Delsarte–Yudin bounds for 28 pure states on ℂP³ with the long-range repulsion −r

N = 28 pure states of a system with 4 levels act as classical particles. Unit vectors x and y have the distance r = √(1 − |⟨x,y⟩|²). The energy E sums −r over all 378 pairs, and E₀ is its minimum.

Bounds are rounded outwards (lower ones down, upper ones up). Gaps come from the printed bounds.

With t = |⟨x,y⟩|², a pair has f(t) = −(1 − t)^(1/2). The zonal polynomials of ℂP³ are P₁ = (4t − 1)/3, P₂ = (15t² − 10t + 1)/6, P₃ = (56t³ − 63t² + 18t − 1)/10, P₄ = (210t⁴ − 336t³ + 168t² − 28t + 1)/15, … By the addition theorem, each structure factor S_k = 1 + (1/14) Σ_pairs P_k(t) is a sum of squares. For h = Σ c_k P_k,
E = 392 c₀ − 14 h(1) + Σ_pairs (f − h) + 14 Σ_(k≥1) c_k S_k,
so E₀ ≥ 392 c₀ − 14 h(1) if h ≤ f and c₁, c₂, … ≥ 0.

Where should h touch f? The uniform moments are ⟨t^j⟩ = 1/4, 1/10, 1/20, … If S₁ to S_m vanished, a particle's 27 partners would have Σ t^j = 28⟨t^j⟩ − 1 = 6, 9/5, 2/5, … up to j = m. Rule m, the Gauss or Radau quadrature for these sums, puts w partners at each root t of a polynomial. As f's derivatives are nonnegative, its Hermite interpolant there is an h ≤ f. Each has c_k ≥ 0, and proves E₀ ≥ 14 Σ w f. The last column is the rule's own 1 + Σ w P_(m+1)(t), which no real configuration can make negative. All entries are calculated from the unrounded t and w.
m | polynomial | t (w) | f(t) | lower bound | S_(m+1)
1 | 9t − 2 | 2/9 (27) | −0.8819 | −333.37 | −1.2
2 | t(10t − 3) | 0 (7), 3/10 (20) | −1.000, −0.8367 | −332.2649 | 0.78
At m = 3, 15t² − 1 has a root outside (0, 1). Rule 2 has S₄ = 1.9, S₅ = 0.25, S₆ = 1.3, S₇ = 1.0, S₈ = 1.0, and nothing negative up to k = 14, so by duality those degrees add nothing.

For an explicit h of degree 2, round the nodes to 0, 0.3, 0.3 (doubled where h is tangent). Calculated unrounded and shown to 6 decimals, f's divided differences are
order 0: −1, −0.83666, −0.83666
order 1: 0.544467, 0.597614
order 2: 0.177159
h = −1 + 0.544467t + 0.177159t(t − 0.3)
= −1 + 0.491319t + 0.177159t²
= −0.859454 + 0.457069 P₁ + 0.070864 P₂.
Here f − h = t(t − 0.3)² f⁽³⁾(ξ)/6 ≥ 0, h(1) = −0.33152 and E₀ ≥ −332.265.

The best of 1000 numerical descents has, numerically, 10 kinds of site, with t from 0.0004 to 0.380. Its verified energy gives −332.2649 ≤ E₀ ≤ −332.2209. Random positions average −324.000, so the correlation energy (the amount that the upper bound saves) is 8.221. Relative to the correlation energy, the gap is 14% at degree 1 and 0.54% at 2.

Of the remaining gap of 0.0440, Σ (f − h) supplies 97.4% (all shares are uncertified, and from unrounded values). Here the trial's pairs are assigned to the relaxed optimum's nearest shell in t:
r | partners, relaxed | partners, trial | share of gap
0.837 | 20.0 | 18.64 | 49.1%
1.000 | 7.00 | 8.36 | 48.3%
The S_k supply 2.6%. Forbidding P_k at degree 2 adds the last column to the relative gap. A 0 means zero within the solvers' tolerance.
k | c_k | relaxed S_k | trial S_k | share of gap | loss
1 | 0.457 | 0 | 7.0×10⁻⁷ | under 0.1% | 556%
2 | 0.0709 | 0 | 0.0012 | 2.6% | 13%

No slack term can exceed the gap, so a ground state has every r ≥ 0.45 (by interval bounds on the last f − h; the trial's least is 0.787) and S₁ ≤ 0.0440/(14c₁) ≤ 0.0069.